Order of two Bloch levels at Γ in a rectangular lattice with plane group p2mm

A particle in the infinite continuum has H = −∇² + V, with

V = 0.2 C₁ + 0.2 C₂ + 0.2 C₃
C₁ = cos x
C₂ = cos y
C₃ = cos 2x cos y

The coordinates are the phases bᵢ·r of the cell's reciprocal basis, so ∇² = ∂x² + 2∂y², with energies in units of ħ²b₁²/2m. Reciprocal vectors G = (h, j) have integer entries, and |G|² = h² + 2j².

At Bloch vector k = (0, 0), sector A is even under (x, y) → (x, −y), and odd under (−x, y). Sector B is even under (−x, y) and (−x, −y). Bound their lowest levels, E_A and E_B, and Δ = E_B − E_A.

Bounds and percentage ranges are rounded outwards (lower limits down, upper ones up). Percentages, and bounds on Δ for this V, come from the printed numbers.

Term by term, V ≥ v = −(0.2×1 + 0.2×1 + 0.2×1) = −0.6.

Sector A has symmetrized waves of kinetic energy 1, 3, 4, …, of which seven are needed.

function | kinetic energy t | mean square
f₁ = sin x | 1 | 1/2
f₂ = sin x cos y | 3 | 1/4
f₃ = sin 2x | 4 | 1/2
f₄ = sin 2x cos y | 6 | 1/4
f₅ = sin 3x | 9 | 1/2
f₆ = sin 3x cos y | 11 | 1/4
f₇ = sin 4x cos y | 18 | 1/4

C₁f₁ = (1/2) f₃
C₂f₁ = f₂
C₃f₁ = −(1/2) f₂ + (1/2) f₆
Vf₁ = 0.1 f₂ + 0.1 f₃ + 0.1 f₆
C₁f₃ = (1/2) f₁ + (1/2) f₅
C₂f₃ = f₄
C₃f₃ = (1/2) f₇
Vf₃ = 0.1 f₁ + 0.2 f₄ + 0.1 f₅ + 0.1 f₇

So f₁ has energy θ = 1, and squared couplings (after normalization) w₂ = 0.1²/2 = 0.005, w₃ = 0.1² = 0.01 and w₆ = 0.1²/2 = 0.005. Orthogonal to f₁ and f₃, H ≥ t + v ≥ 3 − 0.6 = 2.4. So E = 0.9925 is a lower bound if the Schur complement of H − E on f₁ and f₃ is nonnegative. Each other function lowers that by at most the product of its couplings over t + v − E, which leaves 1/2 × [[a, b], [b, c]], with
a = 0.0075 − 0.005/1.4075 − 0.005/9.4075 ≥ 0.00341
c = 3.0075 − 0.02/4.4075 − 0.01/7.4075 − 0.005/16.4075 ≥ 3.0013
b = 0.1
As a > 0 and ac ≥ b², E_A ≥ 0.9925. From above, f₁ + u f₃ has energy (1 + 0.2 u + 4 u²)/(1 + u²), and u = −0.033 gives E_A ≤ 0.9967.

Sector B starts at t = 0, 1, 2, …, of which seven are needed.

function | t | mean square
g₁ = 1 | 0 | 1
g₂ = cos x | 1 | 1/2
g₃ = cos y | 2 | 1/2
g₄ = cos x cos y | 3 | 1/4
g₅ = cos 2x | 4 | 1/2
g₆ = cos 2x cos y | 6 | 1/4
g₇ = cos 3x cos y | 11 | 1/4

C₁g₁ = g₂
C₂g₁ = g₃
C₃g₁ = g₆
Vg₁ = 0.2 g₂ + 0.2 g₃ + 0.2 g₆
C₁g₂ = (1/2) g₁ + (1/2) g₅
C₂g₂ = g₄
C₃g₂ = (1/2) g₄ + (1/2) g₇
Vg₂ = 0.1 g₁ + 0.3 g₄ + 0.1 g₅ + 0.1 g₇

Here θ = 0, and w₂ = 0.2²/2 = 0.02, w₃ = 0.2²/2 = 0.02 and w₆ = 0.2²/4 = 0.01. Keeping g₁ and g₂, with E = −0.0356 below 2 − 0.6:
a = 0.0356 − 0.02/1.4356 − 0.01/5.4356 ≥ 0.01982
c = 0.5178 − 0.0225/2.4356 − 0.005/3.4356 − 0.0025/10.4356 ≥ 0.50686
b = 0.1
As a > 0 and ac ≥ b², E_B ≥ −0.0356. From above, g₁ + u g₂ has energy (0.2 u + 0.5 u²)/(1 + 0.5 u²), and u = −0.2 gives E_B ≤ −0.0196.

So far −1.0323 ≤ Δ ≤ −1.0121, which already puts B lower. Now let P project on a sector's n functions of least kinetic energy, listed above or not. Ritz's upper bound ignores the rest. Schur's lower bound keeps the couplings to them, but lowers V to −0.6 among them. Aronszajn's lowers W = V + 0.6 ≥ 0 to WP(PWP)⁻¹PW, and also bounds the second level, which Temple's inequality needs.

sector | n | Ritz (upper) | Schur | Aronszajn | Temple | (upper − best lower)/splitting | time
A | 1 | 1.0000 | 0.9917 | 0.9918 | 0.9858 | 0.80% | 3 ms
A | 3 | 0.99419 | 0.99362 | 0.99363 | 0.99163 | 0.055% | 2 ms
A | 7 | 0.99365953 | 0.99365852 | 0.99365853 | 0.99365153 | 9.8×10⁻⁵% | 2 ms
B | 1 | 0.000 | −0.060 | −0.055 | −0.107 | 5.4% | 2 ms
B | 3 | −0.0292 | −0.0319 | −0.0318 | −0.0410 | 0.25% | 2 ms
B | 7 | −0.031588 | −0.031607 | −0.031606 | −0.031770 | 0.0018% | 2 ms

Hence −1.02526553 ≤ Δ ≤ −1.02524653, and B is lower. Among all the levels at this k (uncertified), E_B is band 1.

First-order perturbation theory gives Δ = −1. Second order gives 1 − 0.005/2 − 0.01/3 − 0.005/10 ≈ 0.9936667 for A, which is provably too high, by 0.00069% to 0.00080% of |Δ|. For B it gives 0 − 0.02/1 − 0.02/2 − 0.01/6 ≈ −0.0316667, which is provably too low, by 0.0059% to 0.0077% of |Δ|.

By Hellmann–Feynman, ⟨C⟩ is a level's slope in that term's amplitude. Every term has mean 0 in f₁ and g₁. The means in the converged states are uncertified, and the last column is proved.

term | mean in state A | in state B | Δ without the term
C₁ | −0.03 | −0.20 | [−1.01, −1.00]
C₂ | −0.05 | −0.10 | [−1.02, −1.01]
C₃ | 0.02 | −0.02 | [−1.02, −1.01]